12 to 47 fermions held together by a power-law potential in two dimensions

N identical fermions move in the two-dimensional continuum at zero total momentum, with H = Σpᵢ²/2m + Σv(rᵢⱼ) over all pairs and v(r) = −1/√r. Units are ħ = m = 1. They have three spin states. Bound the bottom E of the spectrum when these hold 5 + 5 + 2, 6 + 4 + 3 or 21 + 16 + 10 particles.

Bounds are rounded outwards (lower ones down, upper ones up), with each boson energy in the summary rounded up. Gaps come from the printed numbers.

Pairs. At zero total momentum H is the sum over pairs of ap² + v with a = 2/N (Hall–Post), so an even pair is above that operator's lowest even level, and an odd pair above its lowest odd one (0 if there is none). Even pairs outnumber odd ones by at most Σ(column − row) over the Young diagram whose columns are the spin populations.
Stars. H is also half the sum, over each choice of a central particle, of the others moving independently around it in ap² + v with a = 1/(N − 1) (Lévy-Leblond). They must fill its levels by Pauli's rule. Let Fₙ be the sum of the lowest n states; labels such as 1p count the levels within a partial wave. A spin state with n particles then contributes [(N − n)Fₙ + nFₙ₋₁]/2.
Upper bounds come from determinants of oscillator orbitals, the lowest being exp(−r²/2s), filled in the order x, y, xx, xy, …. With Q quanta, their internal kinetic energy is (Q + (N − 1))/2s, and their potential energy is a sum of Talmi integrals Iₖ, the means of v in the densities r²ᵏ exp(−r²/2s). As v is concave in r², any tangent α + λr² lies above it, and that solvable problem bounds E from the same side (envelope theory).

N = 5 + 5 + 2. At a = 1/6 the even and odd levels are at least −1.174 and −0.623. The diagram gives −12, so at least 39 of the 66 pairs are odd, and E ≥ 27 × (−1.174) + 39 × (−0.623) ≥ −56.00. At a = 1/11 the lowest states are at or above −1.436 (1s), −0.763 (1p ×2), −0.677 (2s) and −0.554 (1d ×2), so E ≥ 7 F₅ + 5 F₄ + 5 F₂ + F₁ = 7 × (−4.193) + 5 × (−3.639) + 5 × (−2.199) + 1 × (−1.436) ≥ −59.98. The determinant has Q = 13 and ⟨H⟩ = 12/s + (1313/64)I₀ + (509/16)I₁ − (65/32)I₂ + (201/16)I₃ + (201/64)I₄. At s = 0.855, I₀, I₁, … ≈ −1.0716, −0.80370, −0.70324, −0.64464, −0.60435, so ⟨H⟩ ≈ 14.04 − 56.12 and E ≤ −42.08. The tangent at r = 2.16 has α ≈ −0.8505 and λ ≈ 0.03646, so E ≤ 66α + 24√(24λ) ≤ −33.68.

N = 6 + 4 + 3. At a = 2/13 the even and odd levels are at least −1.205 and −0.640. The diagram gives −14, so at least 46 of the 78 pairs are odd, and E ≥ 32 × (−1.205) + 46 × (−0.640) ≥ −68.00. At a = 1/12 the lowest states are at or above −1.479 (1s), −0.785 (1p ×2), −0.697 (2s) and −0.570 (1d ×2), so E ≥ 3.5 F₆ + 3 F₅ + 4.5 F₄ + 7 F₃ + 1.5 F₂ = 3.5 × (−4.886) + 3 × (−4.316) + 4.5 × (−3.746) + 7 × (−3.049) + 1.5 × (−2.264) ≥ −71.65. The determinant has Q = 14 and ⟨H⟩ = 13/s + 24I₀ + (307/8)I₁ − (7/2)I₂ + (135/8)I₃ + (9/4)I₄. At s = 0.762, I₀, I₁, … ≈ −1.1029, −0.82718, −0.72378, −0.66347, −0.62200, so ⟨H⟩ ≈ 17.06 − 68.27 and E ≤ −51.21. The tangent at r = 2.03 has α ≈ −0.8773 and λ ≈ 0.04258, so E ≤ 78α + 26√(26λ) ≤ −41.07.

N = 21 + 16 + 10. At a = 2/47 the even and odd levels are at least −1.850 and −0.983. The diagram gives −339, so at least 710 of the 1081 pairs are odd, and E ≥ 371 × (−1.850) + 710 × (−0.983) ≥ −1385. At a = 1/46 the lowest states are at or above −2.314 (1s), −1.229 (1p ×2), −1.091 (2s), −0.892 (1d ×2), −0.835 (2p ×2), −0.774 (3s), −0.719 (1f ×2), −0.687 (2d ×2), −0.654 (3p ×2), −0.618 (4s), −0.611 (1g ×2), −0.590 (2f ×2) and −0.569 (3d ×2), so E ≥ 13 F₂₁ + 10.5 F₂₀ + 15.5 F₁₆ + 8 F₁₅ + 18.5 F₁₀ + 5 F₉ = 13 × (−17.800) + 10.5 × (−17.231) + 15.5 × (−14.829) + 8 × (−14.211) + 18.5 × (−10.810) + 5 × (−10.091) ≥ −1007. The determinant has Q = 135 and ⟨H⟩ ≈ 90.5/s − 764.7/s^(1/4). At s = 0.369, ⟨H⟩ ≈ 245.3 − 981.1 and E ≤ −735. The tangent at r = 1.91 has α ≈ −0.9045 and λ ≈ 0.04959, so E ≤ 1081α + 181√(94λ) ≤ −586.

Summary. The first bound puts every pair in the even level. The gap is between the best lower bound and the upper one, relative to the size of the lower bound.
N | no Pauli rule | parity | stars | upper bound | gap
5 + 5 + 2 | −77.49 | −56.00 | −59.98 | −42.08 | 25% (parity)
6 + 4 + 3 | −93.99 | −68.00 | −71.65 | −51.21 | 25% (parity)
21 + 16 + 10 | −2000 | −1385 | −1007 | −735 | 27% (stars)
Subtracting the energy of a Gaussian state of as many bosons proves that antisymmetry costs at least −56.00 + 74.30 = 18.30 for N = 12, −68.00 + 90.18 = 22.18 for N = 13 and −1007 + 1918 = 911 for N = 47.